The transverse-field Ising model on a polyhedron of 8 triangles and 6 quadrilaterals, at Γ = 1.5

With Pauli matrices on 12 sites, H = C − Γ Σ Xᵢ and C = Σ J ZᵢZⱼ over 24 bonds:
J = 1 on the path 1–2–…–12, 1–4, 1–5, 1–11, 2–9, 2–10, 3–6, 3–8, 4–6, 5–7, 7–11, 8–12, 9–12, 10–12
Bound the lowest energy E₀.

Bounds are rounded outwards (lower ones down, upper ones up), and the values g(b) are rounded down before they are summed. Errors come from the printed bounds.

C is least, −12, in 32 configurations, such as {2,4,5,6,8,11} down, which frustrates 4–5, 4–6, 5–6, 9–10, 9–12, 10–12. So −12 − 12×1.5 = −30 ≤ E₀ ≤ −18, the energy with every X = 1. Give each site half of its bonds' energy, of size at most ½Σ|J|. Xᵢ anticommutes with that, so E₀ ≥ −12×√(1.5² + 2²) ≥ −30.000. That ignores frustration. Sharing out only 0.45C, and bounding the rest by C's minimum, E₀ ≥ −0.55×12 − 12×√(1.5² + 0.9²) ≥ −27.592.

No off-diagonal element is positive, so E₀ ≥ min Hψ/ψ over configurations, for any ψ > 0 (Barta). Take ψ = r^(C/2) with r = 0.782. If flipping site i raises C by 2bᵢ, then Hψ/ψ = Σ g(bᵢ) with g(b) = −b/2 − 1.5×0.782ᵇ, which is at least −2.561 at b = 4, −1.918 at 2, −1.5 at 0, −1.453 at −2, −2.012 at −4. The worst configuration at each value of C:
C | configurations | down spins of the worst | Hψ/ψ
−12 | 32 | {2,4,5,6,8,11} | 6g(4) + 6g(0) ≥ −24.366
−8 | 354 | {1,3,7,9} | 4g(4) + 2g(2) + 4g(0) + 2g(−2) ≥ −22.986
−4 | 1056 | {2,4,6,8} | 3g(4) + 2g(2) + 4g(0) + 2g(−2) + g(−4) ≥ −22.437
0 | 1368 | {1,3,7} | 3g(4) + 6g(0) + 3g(−4) ≥ −22.719
4 | 864 | {1,3,5} | g(4) + 3g(2) + 2g(0) + 3g(−2) + 3g(−4) ≥ −21.71
8 | 300 | {1,3} | 2g(4) + 2g(0) + 4g(−2) + 4g(−4) ≥ −21.982
12 | 96 | {4,5} | 2g(2) + 2g(0) + 2g(−2) + 6g(−4) ≥ −21.814
16 | 24 | {1} | g(4) + 4g(−2) + 7g(−4) ≥ −22.457
24 | 2 | {} | 12g(−4) ≥ −24.144
So Barta's bound is E₀ ≥ −24.366.

The eigenvector certifies −21.57898 ≤ E₀ ≤ −21.57897. It has mean X ≈ 0.79, and weight ≈ 0.30 on the 32 minima of C. Optimized Barta and Rayleigh bounds, with sizes counted after symmetry, and errors from that upper end relative to the 3.57897 that it gains below −18:
  log ψ ∝ C (1 parameter): −24.351 (77%) and −21.305 (7.7%)
  a weight per bond (3 parameters): −23.238 (46%) and −21.404 (4.9%)
  + ZᵢZⱼ at distance 2 (7 parameters): −22.381 (22%) and −21.552 (0.75%)
  + all ZᵢZⱼ (10 parameters): −22.044 (13%) and −21.563 (0.45%)
  + any function of each bᵢ (14 parameters, 0.1 s): −21.837 (7.2%) and −21.5711 (0.22%)
Minimizing ⟨H⟩ subject only to ⟨O†O⟩ ≥ 0 needs no enumeration. It gives −22.104 (15%; 32 moments) with O spanned by 1 and single Paulis, −22.104 (15%; 76 moments) with bond ZZ too and −21.642 (1.8%; 534 moments, 2 s) with all bond strings.

The two simple lower bounds at other fields, each retuned, with wC shared out among the sites and the rest bounded by C's minimum:
Γ | w | anticommutation ≥ | r | Barta ≥ | E₀ ≤
0.25 | 0.05 | −14.64 | 0.54 | −13.63 | −12.98
1 | 0.3 | −22.40 | 0.725 | −19.66 | −17.35
3 | 0.85 | −43.18 | 0.8657 | −40.11 | −37.80
10 | 1 | −122.38 | 0.953 | −121.50 | −120.57